Grand potential of free fermions on a two-dimensional net with coordination 2, 3 and 4 at T = 1

The infinite net has sites A, B, C and D in each cell (r₁,r₂). The bonds are A–B, A–D, A–D(0,−1), B–C, C–D, C–D(−1,0) and their translates, where a bare letter means cell 0. Spinless fermions hop with the one-particle matrix h, whose elements are −1 on every bond, with site energies 1 on A, C and −1 on B, D measured from the chemical potential. With Boltzmann's constant 1, bound W = −T ln 2 − Ω, where Ω is the grand potential per site.

Bounds are rounded outwards (lower ones down, upper ones up), and the gaps between them come from the printed numbers. The factor by which the site weights grow is rounded up to a multiple of 1/2.

Over h's eigenvalues ε, Ω = ⟨ε⟩/2 − T⟨ln 2cosh(ε/2T)⟩. So W is the mean of g(x) = ln cosh((1/2)√x) over the spectrum of x = h². As a sum of T ln(1 + x/ν²) over Matsubara frequencies ν, g has derivatives of alternating sign. The absolute entries of h map the site weights (3, 2, 3, 4) to (13, 8, 13, 16), at most 9/2 times as much, so x ≤ 81/4. The site energies anticommute with the hopping, so x ≥ 1.

Summing the squares in a row of hᵏ gives the diagonal of h²ᵏ.
At A and C, h²: 4×1² = 4; h⁴: 4² + 2² + 5×1² = 25; h⁶: 8² + 7² + 6² + 4² + 3×2² + 13×1² = 190; h⁸: 25² + 18² + 4×11² + 10² + 2×3² + 4×2² + 10×1² = 1577.
At B, h²: 3×1² = 3; h⁴: 3² + 2² + 2×1² = 15; h⁶: 2×6² + 3² + 3×2² + 8×1² = 101; h⁸: 18² + 15² + 2×10² + 7×2² + 6×1² = 783.
At D, h²: 5×1² = 5; h⁴: 5² + 2² + 6×1² = 35; h⁶: 2×8² + 2×7² + 5² + 3×2² + 16×1² = 279; h⁸: 35² + 18² + 4×12² + 2×10² + 2×3² + 5×2² + 8×1² = 2371.

For k = 0, 1, …, the moments mₖ = ⟨xᵏ⟩ begin 1, 4, 25, 190, 1577, 13794, 125233, 1169508. The means of (81/4 − x)xᵏ begin 65/4, 56, 1265/4, 4541/2, 72561/4, 308191/2. Those of (x − 1)xᵏ begin 3, 21, 165, 1387, 12217, 111439, and with both factors 159/4, 1041/4, 7817/4, 63479/4.

A Gauss, Radau or Lobatto rule replaces the spectrum by a few weighted nodes with the same moments up to order K, fixing none, one or both ends of x's range as nodes. The others are the roots of a polynomial that is orthogonal under the weight which vanishes at those ends. The rule integrates a Hermite interpolant of g, whose remainder has one sign, so rules with a node at 1 give lower bounds and the others upper bounds.
K = 1: Lobatto gives (65/77) g(1) + (12/77) g(81/4) ≈ 0.101 + 0.244, so W ≥ 0.345.
   Gauss gives g(4), so W ≤ 0.434.
K = 2: Radau gives (1/2) g(1) + (1/2) g(7) ≈ 0.060 + 0.349, so W ≥ 0.409.
   Radau gives 0.9670 g(224/65) + (144/4369) g(81/4) ≈ 0.368 + 0.052, so W ≤ 0.420.
K = 3: Lobatto gives 0.47191 g(1) + 0.52294 g(347/53) + 0.0051501 g(81/4) ≈ 0.0567 + 0.3455 + 0.0081, so W ≥ 0.4103.
   Gauss, from the roots of x² − 10x + 15, gives 0.6581 g(5 − √10) + 0.34189 g(5 + √10) ≈ 0.14085 + 0.27050, so W ≤ 0.4114.
K = 4: Radau, from the roots of 9x² − 116x + 317, gives (13/35) g(1) + 0.3983368 g((58 − √511)/9) + 0.23023466 g((58 + √511)/9) ≈ 0.0446140 + 0.1702356 + 0.1961897, so W ≥ 0.41103.
   Radau, from the roots of 32049x² − 306970x + 434143, gives 0.630817 g(1.7249) + 0.368166 g(7.8532) + 0.00101738 g(81/4) ≈ 0.12723 + 0.28236 + 0.00160, so W ≤ 0.41119.
K = 5: Lobatto, from the roots of 79611x² − 977832x + 2488075, gives 0.3545079 g(1) + 0.3859285 g(3.599106) + 0.2593414 g(8.683518) + 0.00022215 g(81/4) ≈ 0.0425815 + 0.1525108 + 0.2156215 + 0.0003483, so W ≥ 0.411062.
   Gauss, from the roots of 234x³ − 3933x² + 18088x − 18487, gives 0.5313326 g(1.427523) + 0.3274098 g(5.742315) + 0.1412576 g(9.637854) ≈ 0.0896564 + 0.1938766 + 0.1275511, so W ≤ 0.411085.

Gaps are relative to the last row's midpoint, W ≈ 0.411.
K | W ≥ | W ≤ | gap/W
6 | 0.4110795 | 0.4110820 | 0.00061%
7 | 0.41107991 | 0.41108031 | 9.7×10⁻⁵%
These rules and 20 exact moments took 0.1 s. The high-temperature series begins 1/2 − 25/192 + 19/288 − 26809/645120 ≈ 0.3942. At K = 6, knowing only x ≤ 81/2 gives W ≤ 0.4110828, and having no ceiling W ≤ 0.4110841, which multiply the gap by 1.3 and 1.8. A floor of 0 in place of 1 gives W ≥ 0.4110788, which multiplies it by 1.3.

Now reverse the hopping's sign on the A–B bonds.
At A and C, h²: 4×1² = 4; h⁴: 4² + 5×1² = 21; h⁶: 7² + 6² + 2×4² + 13×1² = 130.
At B, h²: 3×1² = 3; h⁴: 3² + 2×1² = 11; h⁶: 2×4² + 3² + 8×1² = 49.
At D, h²: 5×1² = 5; h⁴: 5² + 6×1² = 31; h⁶: 2×7² + 2×6² + 5² + 16×1² = 211.
The moments become 1, 4, 21, 130, 881, 6294, …, first differing at m₂. With the same K for both models, it takes K = 3 to prove that this lowers Ω, by W ≥ 0.4202 against the old bound, W ≤ 0.4114.